Forces and potentials from energy bounds for ¹Σg⁺, ³Σu⁺ and ¹Σu⁺ in C₂¹⁰⁺ at R = 0.8 bohr

Two electrons move in the continuum around fixed nuclei: C(1) and C(2) are a distance R apart, where R = 0.8. In atomic units Ĥ = h₁ + h₂ + 1/r₁₂, with h = −∇²/2 − 6/r_C(1) − 6/r_C(2). Energies omit the nuclear repulsion, 36/0.8 = 45. The point group is D∞h, of whose rotations about the z axis only multiples of 45° are used to sort the states. In each of the sectors ¹Σg⁺ (totally symmetric), ³Σu⁺ (transforming like z) and ¹Σu⁺, the levels are E₀ ≤ E₁ ≤ …, with each multiplet counted once. What does an enclosure of E₀ prove about the exact state?

Bounds are rounded outwards (lower ones and ρ down, upper ones up), and the factor 2λ + 2c − s is rounded up. Relative widths come from the printed numbers.

Certified lower bounds on the levels of h include −26.507 (1σg), −24.528 (1σu), −10.911 (2σg) and −8.564 (2σu). Their sums bound the levels of Ĥ, as the repulsion is positive. Bazley's projection, 1/r₁₂ ≥ (Q r₁₂ Q)⁻¹ with Q spanned by the pairs of 35 orbitals, restores part of it:

sector | some low configurations without repulsion | Bazley's E₀ ≥ | Bazley's E₁ ≥
¹Σg⁺ | (1σg)² −53.014, (1σu)² −49.056, 1σg 2σg −37.418 | −50.946 | −46.513
³Σu⁺ | 1σg 1σu −51.035, 1σu 2σg −35.439, 1σg 2σu −35.071 | −49.740 | −34.105
¹Σu⁺ | 1σg 1σu −51.035, 1σu 2σg −35.439, 1σg 2σu −35.071 | −47.762 | −34.067

A normalized ψ of K correlated Gaussians has λ = ⟨Ĥ⟩ and r = (Ĥ − λ)ψ. Even with half its kinetic energy, h is certified to stay above −48. So with T the electrons' kinetic energy and any s > 0, Ĥ + c ≥ (T + s)/2 for c = 96 + s/2. Given ρ ≤ E₁ and μ ≥ ⟨r|(Ĥ + c)⁻¹|r⟩, the weighted Temple inequality bounds λ − E₀ by ε = μ(ρ + c)/(ρ − λ). Where Bazley's bound on E₀ is closer, ε is the distance to that. The part χ of ψ orthogonal to the exact state lies above ρ and has ⟨χ|Ĥ − E₀|χ⟩ ≤ ε, so ‖χ‖² ≤ b = ε/(ρ − λ) and ⟨χ|T|χ⟩ ≤ τ = 2ε + (2λ + 2c − s)b. By hydrogen's inequality ⟨χ|1/r|χ⟩ ≤ ‖χ‖‖∇χ‖, its 1/r₁₂ is at most √(bτ), and its Σ1/r over both electrons twice that. For an operator A ≥ 0, √⟨A⟩ obeys the triangle inequality, so the exact mean lies between the two values (√⟨ψ|A|ψ⟩ ± √⟨χ|A|χ⟩)², once the larger is divided by 1 − b. Each step is rounded outwards, with μ covering the rounding of λ, and each ± has one more unit in its last digit for the rounding of the root before it.

¹Σg⁺ has ρ = −46.52, s = 20 and c = 106. Some smaller bases give:

K | λ | μ | ε | b | τ | √(T in ψ) ± √τ | exact T
16 | −50.847 | 0.0345 | 0.099 | 0.0229 | 2.27 | 5.63 ± 1.52 | [16, 53]
32 | −50.8590 | 0.00270 | 0.0371 | 0.00856 | 0.848 | 5.630 ± 0.922 | [22, 44]
64 | −50.86001 | 0.000137 | 0.00188 | 0.000434 | 0.0430 | 5.630 ± 0.209 | [29.3, 34.2]

At K = 128 (20 s), λ = −50.860060 and μ = 1.19×10⁻⁵. Rounding up, ε = 0.000164, b = 0.000164/4.340060 = 3.78×10⁻⁵, τ = 2·0.000164 + 90.28·3.78×10⁻⁵ = 0.00375 and √(bτ) = 0.000377.

A | mean in ψ | its root ± √(bound in χ) | exact mean | relative width
T | 31.70027 | 5.6303 ± 0.0614 | [31.0, 32.4] | 4.4%
1/r₁₂ | 1.85441 | 1.3618 ± 0.0196 | [1.80, 1.91] | 5.9%
Σ1/r_C(1) | 7.03456 | 2.6523 ± 0.0276 | [6.88, 7.19] | 4.4%

³Σu⁺ has ρ = −34.11, s = 20 and c = 106. Some smaller bases give:

K | λ | μ | ε | b | τ | √(T in ψ) ± √τ | exact T
16 | −49.7246 | 0.00635 | 0.0154 | 0.000987 | 0.123 | 6.074 ± 0.352 | [32.7, 41.4]
32 | −49.72716 | 0.000555 | 0.00256 | 0.000164 | 0.0203 | 6.074 ± 0.144 | [35.1, 38.7]
64 | −49.727372 | 2.87×10⁻⁵ | 0.000133 | 8.52×10⁻⁶ | 0.00106 | 6.0742 ± 0.0327 | [36.49, 37.30]

At K = 128 (19 s), λ = −49.7273815 and μ = 3.77×10⁻⁶. Rounding up, ε = 0.0000174, b = 0.0000174/15.6173815 = 1.12×10⁻⁶, τ = 2·0.0000174 + 92.55·1.12×10⁻⁶ = 0.000139 and √(bτ) = 1.25×10⁻⁵.

A | mean in ψ | its root ± √(bound in χ) | exact mean | relative width
T | 36.89626 | 6.0742 ± 0.0119 | [36.75, 37.05] | 0.81%
1/r₁₂ | 1.295541 | 1.13822 ± 0.00355 | [1.287, 1.304] | 1.3%
Σ1/r_C(1) | 7.326599 | 2.70677 ± 0.00501 | [7.299, 7.354] | 0.75%

¹Σu⁺ has ρ = −34.07, s = 20 and c = 106. Some smaller bases give:

K | λ | μ | ε | b | τ | √(T in ψ) ± √τ | exact T
16 | −47.4011 | 0.0178 | 0.0961 | 0.00721 | 0.894 | 5.798 ± 0.947 | [23, 46]
32 | −47.40736 | 0.00133 | 0.00718 | 0.000539 | 0.0668 | 5.799 ± 0.260 | [30.6, 36.8]
64 | −47.407831 | 9.10×10⁻⁵ | 0.000491 | 3.69×10⁻⁵ | 0.00457 | 5.7989 ± 0.0678 | [32.8, 34.5]

At K = 128 (19 s), λ = −47.4078593 and μ = 8.09×10⁻⁶. Rounding up, ε = 0.0000437, b = 0.0000437/13.3378593 = 3.28×10⁻⁶, τ = 2·0.0000437 + 97.19·3.28×10⁻⁶ = 0.000407 and √(bτ) = 3.66×10⁻⁵.

A | mean in ψ | its root ± √(bound in χ) | exact mean | relative width
T | 33.62738 | 5.7989 ± 0.0203 | [33.39, 33.87] | 1.4%
1/r₁₂ | 3.476063 | 1.86442 ± 0.00606 | [3.453, 3.499] | 1.3%
Σ1/r_C(1) | 7.042609 | 2.65379 ± 0.00857 | [6.997, 7.089] | 1.3%

The total energy E is E₀ ∈ [λ − ε, λ] plus the centres' own 45. The virial theorem gives the force on a uniform stretch, −R dE/dR = E + ⟨T⟩:

state | E | E + ⟨T⟩ | dE/dR | the frame tends to
¹Σg⁺ | [−5.8603, −5.8600] | [25.1397, 26.5400] | [−33.2, −31.4] | expand
³Σu⁺ | [−4.7274, −4.7273] | [32.0226, 32.3227] | [−40.41, −40.02] | expand
¹Σu⁺ | [−2.4080, −2.4078] | [30.9820, 31.4622] | [−39.33, −38.72] | expand

The exact means are ordered (with overlapping ones in braces) as follows.
T: ¹Σg⁺ < ¹Σu⁺ < ³Σu⁺
1/r₁₂: ³Σu⁺ < ¹Σg⁺ < ¹Σu⁺
Σ1/r_C(1): {¹Σg⁺, ¹Σu⁺} < ³Σu⁺